Consistent marginals for the spin-(½, 1) Heisenberg asymmetric sawtooth chain with a field along x

Each cell n ∈ ℤ has spins aₙ and bₙ of lengths ½ and 1 (ħ = 1), and

H = Σₙ [aₙ·bₙ − bₙ·aₙ₊₁ + 1.5 aₙ·aₙ₊₁ − 0.75 (aˣₙ + bˣₙ)].

Bound the ground-state energy per cell, e, by requiring a cluster's density matrix to look translation invariant.

Gaps and percentages come from the printed, rounded numbers, unless stated otherwise.

On the consecutive sites a₁, b₁, a₂, b₂, a₃ (written a₁…a₃), sharing each term equally among its copies gives

K = (1/2) (a₁·b₁ + a₂·b₂) − (1/2) (b₁·a₂ + b₂·a₃) + (3/4) (a₁·a₂ + a₂·a₃) − (1/4) (aˣ₁ + aˣ₂ + aˣ₃) − (3/8) (bˣ₁ + bˣ₂),

whose translates add up to H. The lowest of the 72 levels of K is −2.2166. So e ≥ −2.217 (bounds are verified and rounded outwards). Averaged over translations, the true state has the same reduced density matrix (marginal) on a₁b₁a₂ and a₂b₂a₃, and minimizing ⟨K⟩ under that condition raises the bound to −2.017. To see what matters, each row below requires one more operator to have the same mean on all its copies in the cluster. Each was picked for its gain and simplicity, from up to 13 tried at that step.

operator | copies' means in the previous optimal density matrix | e ≥ | part of the full gain so far | lost if only this row is dropped (from unrounded values)
aˣₙ | −0.06, −0.08, 0.31 | −2.104 | 57% | 5%
aₙ·bₙ | −0.70, −0.39 | −2.068 | 75% | 21%
bₙ·aₙ₊₁ | 0.374, 0.434 | −2.044 | 87% | 8%
(bˣₙ)²aˣₙ₊₁ | 0.067, 0.016 | −2.034 | 92% | 3%
aˣₙbˣₙaˣₙ₊₁ | −0.042, −0.071 | −2.029 | 94% | 4%
aₙ·aₙ₊₁ | −0.385, −0.356 | −2.027 | 95% | 2%
(bˣₙ)² | 0.637, 0.592 | −2.025 | 96% | 1%

The multipliers of these conditions add terms that cancel between translates. Rounded, they give the certificate

K′ = 0.1 a₁·b₁ + 0.9 a₂·b₂ − 1.1 b₁·a₂ + 0.1 b₂·a₃ + 0.6 a₁·a₂ + 0.9 a₂·a₃ − 0.1 aˣ₁ − 0.55 aˣ₂ − 0.1 aˣ₃ − 0.375 bˣ₁ − 0.375 bˣ₂ + 0.3 (bˣ₁)²aˣ₂ − 0.3 (bˣ₂)²aˣ₃ + 0.8 aˣ₁bˣ₁aˣ₂ − 0.8 aˣ₂bˣ₂aˣ₃ + 0.1 (bˣ₁)² − 0.1 (bˣ₂)².

The lowest of the 72 levels of K′ is −2.0324. So e ≥ −2.033. The last row's −2.025 uses the multipliers before rounding, and the full −2.017 uses all the conditions, in separate certificates.

Matrix-product states of bond dimension χ give e ≤ −1.897 (χ = 2), −1.928 (χ = 4), −1.932 (χ = 8) and −1.933 (χ = 32). The best product state found has −1.656, so the correlation energy is about 0.277. The table's three lower bounds impose no condition, equal means for the terms of H, and equal marginals. The gap from the third to −1.933 is given relative to the correlation energy.

best cluster tried of each length | states | no condition | terms of H | marginals | gap | time
a₁b₁a₂ | 12 | −2.682 | −2.309 | −2.309 | 136% | 0.4 s
a₁…b₂ | 36 | −2.255 | −2.187 | −2.187 | 92% | 0.02 s
a₁…a₃ | 72 | −2.217 | −2.043 | −2.017 | 30% | 0.06 s
b₁…a₄ | 216 | −2.220 | −2.010 | −1.975 | 15% | 1 s

Hence −1.975 ≤ e ≤ −1.933. The lower bound comes from the marginals on b₁…a₄, by a separate certificate that is not printed. On b₁…a₄, operators outside H close 45% of the gap left at −2.010.

uncertified mean | optimum on 5 spins | on 6 | trial state
aₙ·bₙ | −0.595 | −0.575 | −0.576
bₙ·aₙ₊₁ | 0.428 | 0.411 | 0.402
aₙ·aₙ₊₁ | −0.373 | −0.347 | −0.331
aˣₙ | 0.034 | 0.044 | 0.043
bˣₙ | 0.543 | 0.581 | 0.569
(bˣₙ)²aˣₙ₊₁ | 0.050 | 0.035 | 0.043
aˣₙbˣₙaˣₙ₊₁ | −0.059 | −0.052 | −0.053
(bˣₙ)² | 0.606 | 0.634 | 0.641

The optimum has entropy 1.00 bits on a₁…a₃ but 1.63 on a₁b₁a₂, a drop that no translation-invariant state can have. On b₁…a₄ the drop is 0.67 bits.

With coefficient g on O = aˣₙ + bˣₙ, equal marginals within a₁…a₃ and freshly optimized trial states with χ ≤ 16 give:

g | e ≥ | e ≤ | product state | gap | ⟨O⟩ at the optimum | in the trial state
−0.375 | −1.845 | −1.756 | −1.450 | 29% | 0.227 | 0.311
−0.75 | −2.017 | −1.932 | −1.656 | 31% | 0.577 | 0.611
−1.125 | −2.290 | −2.205 | −1.953 | 34% | 0.846 | 0.829
−1.5 | −2.637 | −2.544 | −2.314 | 40% | 0.994 | 0.967
−2.25 | −3.461 | −3.332 | −3.168 | 79% | 1.147 | 1.119